Ranking 4 shapes of H₆⁵⁺

Shape I: Sites 1–6 are fixed at (0,1,0), (1,0,1), (2,1,0), (2,1,2), (3,2,1) and (4,1,2), in units of 2.8/√3.
Shape II: Sites 1–6 are fixed at (0,1,0), (1,0,1), (2,1,0), (2,1,2), (2,3,2) and (3,2,1), in units of 2.8/√3.
Shape III: Sites 1–6 are fixed at (0,2,0), (1,1,1), (2,0,0), (2,2,0), (3,3,1) and (4,2,0), in units of 2.8/√3.
Shape IV: Sites 1–6 are fixed at (0,0,1), (0,2,3), (1,1,0), (1,1,2), (2,0,3) and (2,2,3), in units of 2.8/√3.
Each site holds a proton. An electron in ℝ³ has H = −½Δ − Σ Zᵢ/rᵢ in atomic units, Zᵢ being the 6 charges and rᵢ its distances to them. How do I, II, III and IV rank by the ground energy E, and by E + U with the nuclear repulsion U?

Bounds are rounded outwards (lower ones down, upper ones up). Differences and the percentage come from the printed bounds.

First, each one's point group, its repulsion, and the upper bound from an atomic orbital exp(−Zᵢrᵢ) on the best site:
I (Ci): U = 6/2.8 + 3/√(31.36/3) + 3/√(62.72/3) + 2/√(86.24/3) + 1/√(156.8/3) is in [4.238199, 4.238200]. Site 3 feels the potential 2/2.8 + 2/3.23 + 1/4.57 ≈ 1.55, and gives E ≤ −2.03.
II (C₂): U = 6/2.8 + 3/√(31.36/3) + 3/√(62.72/3) + 2/√(86.24/3) + 1/5.6 is in [4.278449, 4.278450]. Site 3 is as in I.
III (C₁): U = 5/2.8 + 3/√(31.36/3) + 3/√(62.72/3) + 3/√(86.24/3) + 1/√(125.44/3) is in [4.083894, 4.083895]. Site 4 feels the potential 2/2.8 + 3/3.23 ≈ 1.64, and gives E ≤ −2.12.
IV (Cs): U = 5/2.8 + 3/√(31.36/3) + 3/√(62.72/3) + 3/√(86.24/3) + 1/5.6 is in [4.107818, 4.107819]. Site 4 feels the potential 4/2.8 + 1/3.23 ≈ 1.74, and gives E ≤ −2.21.

By Lieb's monotonicity theorem, E can't fall if none of the 15 distances shrinks.
E(II) ≤ E(I): sending II's sites 1–6 to I's 1, 2, 3, 4, 6, 5 stretches R₁₅ from 5.6 to 7.23.

Write E = −k²/2. Relative to −½Δ + k²/2, each k/rᵢ has the eigenvalue 1/n on the nth shell of Sturmians (hydrogen orbitals with exponent k) about its site. Raising these to 1/(N+1) past shell N can only strengthen the attraction, and dropping them only weaken it, so finite matrices enclose E (Birman–Schwinger). The table has these enclosures, and how many of the 6 pairs they order.
N | I | II | III | IV | by E | by E+U | time
2 | [−3.59, −1.26] | [−3.59, −1.27] | [−3.58, −1.21] | [−3.58, −1.22] | 0 | 0 | 90 ms
4 | [−2.39, −1.95] | [−2.40, −1.97] | [−2.36, −1.89] | [−2.38, −1.94] | 0 | 0 | 0.1 s
6 | [−2.285, −2.200] | [−2.292, −2.215] | [−2.244, −2.169] | [−2.283, −2.220] | 0 | 4 | 0.4 s
8 | [−2.268, −2.240] | [−2.276, −2.249] | [−2.227, −2.199] | [−2.269, −2.243] | 3 | 5 | 1.6 s

N = 8 leaves open I/IV, II/IV in E, and III/IV in E + U. The ground state is invariant under its point group, and the same shells give a floor ρ under the second invariant level. So an invariant Gaussian trial function with variance σ² has Temple's E ≥ ⟨H⟩ − σ²/(ρ − ⟨H⟩).
I: 339 functions (15 s) give E ≤ ⟨H⟩ ≤ −2.257400 and σ² ≤ 6.31×10⁻⁵; with ρ = −1.78, E(I) ≥ −2.257400 − 6.31×10⁻⁵/0.4774 ≥ −2.25754.
II: 339 functions (20 s) give E ≤ ⟨H⟩ ≤ −2.265748 and σ² ≤ 5.26×10⁻⁵; with ρ = −1.8, E(II) ≥ −2.265748 − 5.26×10⁻⁵/0.465748 ≥ −2.26587.
III: 678 functions (35 s) give E ≤ ⟨H⟩ ≤ −2.216098 and σ² ≤ 3.76×10⁻⁵; with ρ = −1.98, E(III) ≥ −2.216098 − 3.76×10⁻⁵/0.236098 ≥ −2.21626.
IV: 441 functions (31 s) give E ≤ ⟨H⟩ ≤ −2.2584821 and σ² ≤ 2.79×10⁻⁵; with ρ = −1.95, E(IV) ≥ −2.2584821 − 2.79×10⁻⁵/0.3084821 ≥ −2.258573.

With the best bounds above, the differences in E are IV − II in [0.00717, 0.00739], I − IV in [0.00094, 0.00118] and III − I in [0.04114, 0.04145]. So II < IV < I < III. The widest enclosure is 0.33% of the least difference between II and III, 0.049488. Despite a smaller U, IV binds the electron better than I. The single orbitals wrongly put III below I, III below II and IV below II. The differences in E + U are III − IV in [0.01829, 0.01856], I − III in [0.11286, 0.11317] and II − I in [0.03177, 0.03205]. So IV < III < I < II. IV beats III although its nuclei repel more.